Bosons with frustrated hopping on the trellis lattice at filling 2/3

Each site of the infinite trellis lattice (the 3.3.3.4.4 tiling, of ladders joined by zigzag bonds) holds any number of bosons, n = b†b. A site has 2 leg bonds, 1 rung bond and 2 zigzag bonds.
H = Σ_leg K_ij + ½ Σ_rung K_ij + Σ_zigzag K_ij + Σ u_i, with K_ij = b_i†b_j + h.c. and u = 8n(n − 1).
Bound e, the lowest energy per site at mean density ⟨n⟩ = 2/3.

Bounds and percentage ranges are rounded outwards (lower ends down, upper ends up), and the tail's coefficients down. Gaps and other percentages come from the printed numbers.

Anderson's bound writes H as a sum of overlapping cluster Hamiltonians h, each at least its lowest level. A chemical potential handles the density: replacing u by v = u − 0.46n shifts e by −23/75. Each h conserves N = Σ n, so small N can be diagonalized (levels at or near the minimum are rounded down, to certified floors). For the tail of large N, h is bounded by a sum of one-site floors, since ±K_ij ≤ n_i + n_j.
A leg bond has h = K₁₂ + (2/9)(v₁ + v₂). On |0, 2⟩, |1, 1⟩, |2, 0⟩ it is [754/225, √2, 0; √2, −46/225, √2; 0, √2, 754/225]. For N = 0…2 the lowest levels are 0, −1.1023, −1.1026. For whole n the floor is (16/9)n² − 2.88n ≥ 2n − 698/225 on each end, so h ≥ 2N − 6.2045, which is at least −0.2045 from N = 3 on.
A rung bond has 1/2 times the h of a leg bond.
A zigzag bond has the same h as a leg bond.
So e ≥ 23/75 − 1.1026 + 1/2 × (−0.5513) − 1.1026 ≥ −2.175.

For the star of bonds around a site, let h be 0.54u − 0.07n at the centre, plus the mean of 0.21u + 0.11n + K over its 2 leg neighbours, plus 0.04u + 0.06n + 0.25K for its rung neighbour, plus the mean of 0.21u + 0.12n + K over its 2 zigzag neighbours. For N = 0…8 the lowest levels are 0, −1.039, −1.437, −1.622, −1.6491, −1.522, −1.152, −0.479, 0.548. For whole n the floor is 4.32n² − 6.64n ≥ 1.2n − 3.52 on the centre, 0.84n² − 1.285n ≥ 1.2n − 1.645 on each of 2 tips, 0.32n² − 0.51n ≥ 1.2n − 2.25 on one tip and 0.84n² − 1.28n ≥ 1.2n − 1.64 on each of 2 tips, so h ≥ 1.2N − 12.34, which is at least −1.54 from N = 9 on. The stars add up to H with u replaced by u + 0.22n, so e ≥ −11/75 − 1.6491 ≥ −1.796.

Trial states bound e from above. The best Gutzwiller product of one-site states that was found has probabilities P(0), P(1), … ≈ 0.344, 0.646, 0.010, <0.001, … with |⟨b⟩| = 0.59; its phases are optimized over a 4-site cell. From its unrounded amplitudes, on-site energy 0.165 and hopping −0.861 give e ≤ −0.696. Products of clusters of 2 sites, holding 1/2 of the leg bonds, give −0.741. Those of 3 sites, holding 1/3 of the leg bonds and 2/3 of the zigzag bonds, give −0.765. Those of 4 sites, holding 1/2 of the leg bonds and 3/4 of the zigzag bonds, give −0.788.

In the table, a cluster's bonds first have equal weights within a class, each with its share of its ends. Then each u, n and bond gets its own weight. The chemical potential is optimized for every entry. Sectors up to the listed N (lower for a row's smaller clusters) are certified one by one. A star's rim is the bonds among its tips. Reweighting the stars with their rims stalled, so that entry is the best found with some weights left unoptimized (below). Gaps from the reweighted bounds to −0.788 are relative to T = 0.956, the size of the hopping energy in the cluster product.
clusters | sites | N ≤ | states in the largest sector | e ≥ (equal) | e ≥ (reweighted) | gap | seconds
bonds | 2, 2, 2 | 24 | 25 | −2.174 | −2.174 | 145% | 0.6
pairs of adjacent bonds of one class + rung bonds | 3, 3, 2 | 5 | 21 | −2.119 | −2.113 | 139% | 0.2
triangles + rung bonds | 3, 2 | 5 | 21 | −1.304 | −1.195 | 43% | 0.2
4-rings + zigzag bonds | 4, 2 | 7 | 120 | −2.103 | −2.070 | 134% | 0.2
two triangles on one bond + rung bonds | 4, 2 | 7 | 120 | −1.371 | −1.166 | 40% | 0.4
stars | 6 | 9 | 2002 | −1.798 | −1.796 | 105% | 8
stars with their rims | 6 | 11 | 4368 | −1.141 | −1.050 | 27% | 92

For the stars with their rims, leaving the weights of n, of u or of the bonds unoptimized gives −1.050, −1.063 or −1.108. With all weights free, also making equivalent sites agree on every P(n) up to n = 4 is inconclusive, as that search ended with a weaker bound. Thus −1.050 ≤ e ≤ −0.788, and the Gutzwiller bound is too high by 9.6% to 38% of T.

With the hopping scaled by s, using reweighted two triangles on one bond + rung bonds:
s | e ≥ | Gutzwiller e ≤ | its largest |⟨b⟩|
1/4 | −0.241 | −0.146 | 0.50
1/2 | −0.520 | −0.309 | 0.53
3/4 | −0.831 | −0.492 | 0.56
5/4 | −1.521 | −0.923 | 0.62
3/2 | −1.893 | −1.172 | 0.65
2 | −2.672 | −1.731 | 0.69
As e is concave in s, the true hopping energy at s = 1 is at least (−2.672 + 0.788)/1 = −1.884 and at most (−0.788 + 0.241)/0.75 < −0.729.